The saturation field of the Hubbard model on a chain with triangles, four-rings and four sites per cell

Spin-½ electrons move on an infinite one-dimensional lattice with sites A, B, C and D in each cell. Each cell's bonds, with the far end's cell offset in brackets, are of four types:
  α: A–C, B–D
  β: A–D, B–C
  γ: C–D
  δ: B–D(1), C–A(1)
Coordination numbers are 3 for A and B, and 4 for C and D.

  H = −Σ_bonds t T_ij + Σ_sites U d_i,

with T_ij = Σ_σ (c†_iσ c_jσ + h.c.), n_i = n_i↑ + n_i↓ and d_i = n_i↑ n_i↓. Here t = 1 and U = 2. There is n = 1 electron per site. A field adds −ω times the total Sᶻ. What is the least ω = ω_c at which the state with all spins up is a ground state?

Bounds are rounded outwards (lower ones down, upper ones up), and Lanczos's values of Δ up. Percentages come from the printed bounds.

A lower bound on ω_c. The polarized state cannot hop, and is an eigenstate of H with energy 0 per site. If one flipped spin changes H by Δ, a dilute gas of them wins for ω < −Δ. Apply S⁻_A + S⁻_B − S⁻_C − S⁻_D, summed over the cells R with phase exp(ikR) at k = 0. Lanczos's recursion from this state has the diagonal elements 0, 2, 2, 2, 2 and squared couplings 12, 43/3, 1100/129, 89886/11825. Two vectors give Δ = 1 − √(1 + 12) ≤ −2.6055, and further ones −3.7250, −4.0506 and −4.1457.
A larger basis has every configuration, up to translation, that H reaches in a few steps from a flip within one site. With 148 of them, the lowest Δ is about −4.251 at k = 0, −4.231 at π/6, −4.166 at π/3, −4.057 at π/2, −3.904 at 2π/3, −3.720 at 5π/6 and −3.590 at π. At k = 0 the proved bounds are:
steps | configurations | ω_c is at least
1 | 18 | 2.8880
2 | 36 | 3.8918
3 | 52 | 4.1075
4 | 68 | 4.1898
6 | 100 | 4.2387
9 | 148 | 4.2514
12 | 196 | 4.2531
The flip can also fall apart. A hole at k = 0 changes H by at most −2.5413, and a distant down electron at k = 0 by at most −1.5413, so ω_c ≥ 4.0826, which is no better.

An upper bound. Spread the terms of one cell of H − ωSᶻ − μ Σ n_i over equivalent places in a cluster operator h, or in several (I, II, …). The whole is then a positive sum of symmetric copies of these, so if all spins up is lowest in each, it is an exact ground state. The table has the least ω for which this was proved, with each type of term's total shared equally and with the shares optimized. In equal sharing, each of several clusters counts once for every symmetric copy that it has per cell. The equivalent sites are A ~ B and C ~ D. Sites are named by position, so B1 is site B of cell 1.
row | sites | bonds | equal weights | optimized | excess over 4.2531 | seconds
(a) | A0 D0; C0 D0; A0 C0; B0 D1 | 1β; 1γ; 1α; 1δ | 7.063 | 6.142 | 44% | 0.1
(b) | A0 C0 D0; B0 C0 A1 | 1α 1β 1γ; 1β 1δ | 5.983 | 4.823 | 13% | 0.2
(c) | A0 C0 D0; B0 C0 D1 | 1α 1β 1γ; 1β 1δ | 5.986 | 4.829 | 14% | 0.2
(d) | B0 C0 D0 A1 | 1α 1β 1γ 1δ | 5.319 | 4.697 | 10% | 0.1
(e) | B0 C0 D0 D1 | 1α 1β 1γ 1δ | 4.759 | 4.653 | 9.4% | 0.1
(f) | A0 B0 C0 D0 A1 | 2α 2β 1γ 1δ | 5.296 | 4.590 | 7.9% | 0.3
(g) | A0 B0 C0 D0 A1 D1 | 2α 3β 1γ 2δ | 5.019 | 4.512 | 6.1% | 0.8
(h) | B0 A1 B1 C1 D1 A2 | 2α 2β 1γ 2δ | 4.878 | 4.520 | 6.3% | 0.4
(i) | A0 B0 C0 D0 A1 C1 D1 | 3α 3β 2γ 2δ | 5.281 | 4.455 | 4.7% | 3

Row (a), with sites numbered from 1 as listed, has bonds β 12 in I, γ 12 in II, α 12 in III and δ 12 in IV. At ω = 6.15 and μ = 0.897, take
  h on I = −2 T_12 + 1.709 d_1 + 0.244 d_2 − 0.712 n_1 + 0.02 n_2 − 4.1 Sᶻ_1 − 3.075 Sᶻ_2.
  h on II = −T_12 + 2.14(d_1 + d_2)/2 − 1.07(n_1 + n_2)/2 − 3.075(Sᶻ_1 + Sᶻ_2)/2.
  h on III = −2 T_12 + 1.146 d_1 + 0.808 d_2 − 0.541 n_1 − 0.372 n_2 − 4.1 Sᶻ_1 − 3.075 Sᶻ_2.
  h on IV = −2 T_12 + 1.145 d_1 + 0.808 d_2 − 0.541 n_1 − 0.372 n_2 − 4.1 Sᶻ_1 − 3.075 Sᶻ_2.
All spins up has −4.2795, −2.6075, −4.5005 and −4.5005. With Sᶻ lower by ½, 1, 3/2, … the lowest levels exceed that by about 0.05, 0.005, 3.72, 7.18 on I; 0.30, 0.002, 1.84, 3.08 on II; 0.22, 0.005, 3.83, 7.18 on III; 0.22, 0.005, 3.83, 7.18 on IV. So ω_c ≤ 6.15. The table's 6.142 has a separate certificate, not shown, with less rounded coefficients.

Row (b) has bonds α 12, β 13, γ 23 in I and β 12, δ 23 in II. At ω = 4.83 and μ = 0.681, take
  h on I = −2 T_12 − 1.574 T_13 − T_23 + 3.137 d_1 + 1.266 d_2 + 0.692 d_3 − 1.292 n_1 − 0.21 n_2 + 0.155 n_3 − 5.618 Sᶻ_1 − 3.201 Sᶻ_2 − 2.51 Sᶻ_3.
  h on II = −0.426 T_12 − 2 T_23 − 0.192 d_1 + 1.055 d_3 + 2.042 d_2 + 0.169 n_1 − 0.239 n_3 − 1.307 n_2 − 0.644 Sᶻ_1 − 3.398 Sᶻ_3 − 3.949 Sᶻ_2.
All spins up has −7.0115 and −5.3725. The levels exceed that by about 0.002, 0.005, 0.10, 2.66, 7.55, 11.33 on I; 0.003, 0.005, 0.34, 0.92, 4.86, 7.99 on II. So ω_c ≤ 4.83. The table's 4.823 has a separate certificate.

Row (f) has bonds α 13 24, β 14 23, γ 34, δ 35. At ω = 4.59 and μ = 0.438, take
  h = −1.16 T_13 − 0.84 T_24 − 0.843 T_14 − 1.157 T_23 − T_34 − 2 T_35 + 1.501 d_1 + 1.497 d_2 + 1.002 d_5 + 3.182 d_3 + 0.818 d_4 − 0.353 n_1 − 0.352 n_2 − 0.171 n_5 − 1.228 n_3 + 0.352 n_4 − 2.954 Sᶻ_1 − 2.946 Sᶻ_2 − 3.28 Sᶻ_5 − 6.561 Sᶻ_3 − 2.619 Sᶻ_4.
All spins up has −10.932. The levels exceed that by about 0.10, 0.0004, 0.0005, 1.44, 2.89, 4.39, 5.96, 8.64, 14.01, 18.36. So ω_c ≤ 4.59.

Row (g) has bonds α 13 24, β 14 23 56, γ 34, δ 26 35. At ω = 4.52 and μ = 0.675, take
  h = −0.875 T_13 − 1.125 T_24 − 0.246 T_14 − 1.543 T_23 − 0.211 T_56 − T_34 − 1.124 T_26 − 0.876 T_35 + 0.557 d_1 + 2.937 d_2 + 0.506 d_5 + 2.514 d_3 + 0.771 d_4 + 0.715 d_6 − 0.213 n_1 − 0.942 n_2 − 0.195 n_5 − 0.934 n_3 + 0.273 n_4 − 0.689 n_6 − 1.695 Sᶻ_1 − 5.69 Sᶻ_2 − 1.655 Sᶻ_5 − 4.939 Sᶻ_3 − 2.07 Sᶻ_4 − 2.031 Sᶻ_6.
All spins up has −11.74. The levels exceed that by about 0.02, 0.005, 0.03, 0.74, 1.44, 2.34, 3.29, 4.40, 6.63, 9.56, 14.34, 18.08. So ω_c ≤ 4.52. The table's 4.512 has a separate certificate.

Row (i) is best, and equal weights reach only 4.759. Result: 4.2531 ≤ ω_c ≤ 4.455. So no larger complex can lie more than 0.2019 per flip below the best of the trial states. The upper bound comes from row (i), by a separate certificate that is not shown.